A conformal image of the disc, of degree 7

The region is the image of |z| < 1 under f = z + z²/2 + z³/3 + 3z⁴/16 + 3z⁵/20 + z⁶/12 + z⁷/14. Bound the lowest eigenvalue λ of the continuum −∇² with a hard wall.

Bounds are rounded outwards (lower ones down, upper ones up). Gaps and percentages come from the printed bounds.

Here f′ = 1 + z + z² + 3z³/4 + 3z⁴/4 + z⁵/2 + z⁶/2. As (1 − z)f′ = 1 − z³/4 − z⁵/4 − z⁷/2 has a positive real part, f is close-to-convex and so one-to-one (Kaplan). Pulled back to the disc, with z = r exp(iθ), the problem is −∇²ψ = λ|f′|²ψ. The area is π(1 + 1/2 + 1/3 + 9/64 + 9/80 + 1/24 + 1/28) ≤ 2.16384π, so with j = 2.4048255…, Faber–Krahn gives λ ≥ j²/2.16384 ≥ 2.672. The trial state 1 − r² gives λ ≤ 1/(1/6 + 1/24 + 1/60 + 3/640 + 3/1120 + 1/1344 + 1/2016) ≤ 4.281. The torsion function solves −∇²w₁ = |f′|² term by term:

source | term of w₁ | ∫source×w₁/π
1 | (1 − r²)/4 | 155/768
r² | (1 − r⁴)/16 | 0.071711
r⁴ | (1 − r⁶)/36 | 0.037326
9r⁶/16 | 9(1 − r⁸)/1024 | 0.012953
9r⁸/16 | 9(1 − r¹⁰)/1600 | 0.008814
r¹⁰/4 | (1 − r¹²)/576 | 0.002843
r¹²/4 | (1 − r¹⁴)/784 | 0.002159
2r × cos θ | (r − r³)/4 × cos θ | 179/2240
2r³ × cos θ | (r − r⁵)/12 × cos θ | 0.041795
3r⁵/2 × cos θ | (r − r⁷)/32 × cos θ | 0.019399
9r⁷/8 × cos θ | 9(r − r⁹)/640 × cos θ | 0.009922
3r⁹/4 × cos θ | (r − r¹¹)/160 × cos θ | 0.004807
r¹¹/2 × cos θ | (r − r¹³)/336 × cos θ | 0.002437
2r² × cos 2θ | (r² − r⁴)/6 × cos 2θ | 31/1152
3r⁴/2 × cos 2θ | 3(r² − r⁶)/64 × cos 2θ | 0.012479
3r⁶/2 × cos 2θ | (r² − r⁸)/40 × cos 2θ | 0.008504
3r⁸/4 × cos 2θ | (r² − r¹⁰)/128 × cos 2θ | 0.003089
3r¹⁰/4 × cos 2θ | 3(r² − r¹²)/560 × cos 2θ | 0.002348
3r³/2 × cos 3θ | 3(r³ − r⁵)/32 × cos 3θ | 0.007603
3r⁵/2 × cos 3θ | 3(r³ − r⁷)/80 × cos 3θ | 29/5600
r⁷ × cos 3θ | (r³ − r⁹)/72 × cos 3θ | 0.002506
3r⁹/4 × cos 3θ | 3(r³ − r¹¹)/448 × cos 3θ | 0.001428
3r⁴/2 × cos 4θ | 3(r⁴ − r⁶)/40 × cos 4θ | 11/3200
r⁶ × cos 4θ | (r⁴ − r⁸)/48 × cos 4θ | 0.001658
r⁸ × cos 4θ | (r⁴ − r¹⁰)/84 × cos 4θ | 0.001255
r⁵ × cos 5θ | (r⁵ − r⁷)/24 × cos 5θ | 1/1152
r⁷ × cos 5θ | (r⁵ − r⁹)/56 × cos 5θ | 0.000655
r⁶ × cos 6θ | (r⁶ − r⁸)/28 × cos 6θ | 1/3136

The last column adds up to m₁ ≤ 0.57414. The disc with the same torsional rigidity πm₁ has a lower level (Kohler-Jobin), so λ ≥ j²/√(8m₁) ≥ 2.6984. Iterate −∇²wₙ₊₁ = |f′|²wₙ exactly, with mₙ = ∫|f′|²wₙ/π and m₀ = area/π. Then wₙ has the energy m₂ₙ₋₁/m₂ₙ, an upper bound, and the variance m₂ₙ₋₂/m₂ₙ − (m₂ₙ₋₁/m₂ₙ)². From below, Payne–Rayner's (∫ψ)² ≥ (4π/λ)∫ψ² gives λ²ⁿ⁺¹ ≥ 4/m₂ₙ, and Temple can use λ₂ ≥ 5.34, twice Faber–Krahn's bound (Krahn–Szegő).

n | m₂ₙ₋₁ | m₂ₙ | variance | Payne–Rayner | Temple | upper | Temple's gap/upper | time so far
1 | 0.5741376 | 0.2041903 | 2.69 | 2.6957 | 1.747 | 2.812 | 38% | 4 ms
2 | 0.07494507 | 0.02764854 | 0.038 | 2.7044 | 2.696 | 2.711 | 0.55% | 30 ms
3 | 0.01020947 | 0.003770598 | 0.0013 | 2.7054 | 2.70716 | 2.70766 | 0.018% | 0.1 s

The best mixtures of the first two, three and four iterates put λ in [2.7012, 2.7081], [2.707525, 2.707543] and [2.707542, 2.707543]. Against the last upper bound, Faber–Krahn is 1.3% too low, and Kohler-Jobin 0.34%.